The ⁶F terms of h⁷ with Coulomb repulsion on a sphere: a test of Hund's first rule by pair counting

Seven electrons occupy the 22 states of one l = 5 shell, without spin–orbit coupling. With n_λ the number of pairs of orbital angular momentum λ,
H = 100 n₀ + 24 n₁ + 26 n₂ + n₃ + 4 n₄ − 11 n₅ − 5 n₆ − 16 n₇ − 5 n₈ − 14 n₉ + 21 n₁₀,
scaled and rounded from Coulomb repulsion on a sphere's surface, less its monopole part. Bound E, the lowest of the 19 ⁶F terms, and compare it with the term that Hund's rules pick.

Bounds are rounded outwards (lower ones down, upper ones up), the certificate's collected terms down, and the distance to Hund's term up. Gaps and percentages come from the printed numbers.

Hund's term ⁸T occurs once and contains the determinant with m = 5, 4, 3, 2, 1, 0, −1 up. That has n₁ = 9/11, n₃ = 21/11, n₅ = 46/13, n₇ ≈ 5.79 and n₉ ≈ 8.95, so, from the unrounded numbers, E(⁸T) ≈ −235.23.

Minimizing ⟨H⟩ over mean n_λ ≥ 0, under conditions that every state obeys, bounds E from below. Of the 21 pairs, spin 5/2 makes Y = n₁ + n₃ + n₅ + n₇ + n₉ = S(S + 1)/2 + 3·7·5/8 = 35/2 triplets. L = 3 fixes X = 2 n₁ + 6 n₂ + 12 n₃ + 20 n₄ + 30 n₅ + 42 n₆ + 56 n₇ + 72 n₈ + 90 n₉ + 110 n₁₀ at 12 + 7·5·30 = 1062. So E ≥ −285.0, at n₅ = 5/2, n₆ = 7/2 and n₇ = 15. The squares of the charge and spin multipoles of rank k ≤ 10 can't be negative: G_k = 7 + 2 Σ R_k n_λ ≥ 0 and G′_k = 21 + 2 (Σ_(λ odd) − 3 Σ_(λ even)) R_k n_λ ≥ 0, with the 6j symbol R_k = 11(−1)^λ{5 5 λ; 5 5 k}. With v particles unpaired (the seniority), the quasi-spin Casimir gives n₀ = (7 − v)(17 − v)/44. The levels divide into 4 with v = 5 and 15 with v = 7, so n₀ ≤ 6/11.

Each step imposes the violated condition that raises the bound most. Bounds come from the unrounded minima.
1. G₂ = 7 + (390 n₀ + 351 n₁ + 277 n₂ + 176 n₃ + 60 n₄ − 55 n₅ − 149 n₆ − 198 n₇ − 174 n₈ − 45 n₉ + 225 n₁₀)/195 is −11.6 there. Imposing G₂ ≥ 0 gives E ≥ −227.5, at n₄ ≈ 0.254, n₅ ≈ 10.91, n₆ ≈ 3.25 and n₉ ≈ 6.59. In its place, G₆ (which was −2.8) would give −278.8 and G₇ (which was −1.1) would give −279.6.
2. G₄ = 7 + (234 n₀ + 156 n₁ + 36 n₂ − 69 n₃ − 107 n₄ − 60 n₅ + 36 n₆ + 96 n₇ + 36 n₈ − 108 n₉ + 36 n₁₀)/117 is −3.91 there. Imposing G₄ ≥ 0 gives E ≥ −218.4, at n₃ = 73/39, n₅ = 553/78, n₆ = 7/2, n₇ ≈ 2.61 and n₉ ≈ 5.93. In its place, G₅ (which was −3.7) would give −222.8.
3. G₅ = 7 − (156 n₀ + 78 n₁ − 22 n₂ − 72 n₃ − 40 n₄ + 33 n₅ + 59 n₆ − 6 n₇ − 66 n₈ + 45 n₉ − 9 n₁₀)/78 is −0.14 there. Imposing G₅ ≥ 0 gives E ≥ −218.3, at n₃ ≈ 1.83, n₄ = 3/26, n₅ ≈ 7.05, n₆ = 44/13, n₇ ≈ 2.71 and n₉ ≈ 5.92.
Now all 20 hold. For a certificate, subtract the conditions with rounded multipliers, collect terms, and give all 21 pairs the lowest coefficient:
H ≥ H − 8.99 G₂ − 1.85 G₄ − 0.523 G₅ + 9.51 (Y − 35/2) + 0.0437 (X − 1062)
≥ −292.376 + 79.366 n₀ + 15.471 n₁ + 12.775 n₂ + 3.528 n₃ + 3.531 n₄ + 3.526 n₅ + 3.531 n₆ + 3.527 n₇ + 5.156 n₈ + 3.527 n₉ + 14.804 n₁₀
≥ −292.376 + 21·3.526 ≥ −218.4. The unrounded certificate, which isn't printed, proves the stronger −218.3.

The best ⁶F vector in 280 determinants, with n_λ ≈ 0.02, 0.72, 0.28, 2.06, 0.89, 4.42, 1.27, 5.09, 0.98, 5.21, 0.05, gives E ≤ −181.0. Its excess of 37.4 over −218.4 comes from the certificate's terms (multiplier times value in the unrounded state), led by 8.99·1.46 for G₂ (35%), 11.945·0.716 for n₁ (23%), 1.85·3.86 for G₄ (19%), 9.249·0.281 for n₂ (7%) and 0.523·4.07 for G₅ (6%). The linear program (3 ms) leaves a gap of 69% of 54.3, that vector's distance to ⁸T. For O cubic in the fermion operators, O†O + OO† ≥ 0 has no three-body part. These T1 and T2 conditions (0.2 s) raise the bound to −198.4 (gap 32%).
So 36.8 ≤ E − E(⁸T) ≤ 54.3, with the lower bound from the run with T1 and T2, whose own certificate isn't printed. The ⁶F terms obey Hund's first rule, as is proved from step 1 on.

Lower and upper bounds on the lowest term of each of these types, measured from ⁸T:
term | how many | linear program | + T1, T2 | at most
⁶S | 3 | 17.4 | 38.3 | 64.4
⁶P | 9 | 17.3 | 38.0 | 56.0
⁶D | 14 | 17.1 | 37.4 | 55.7
⁶F | 19 | 16.9 | 36.8 | 54.3
⁶G | 22 | 16.5 | 36.1 | 54.7
⁶H | 25 | 16.1 | 35.3 | 56.3
⁶I | 26 | 15.5 | 34.4 | 53.0
⁶K | 26 | 14.9 | 33.5 | 52.6
⁶L | 25 | 14.3 | 32.4 | 51.6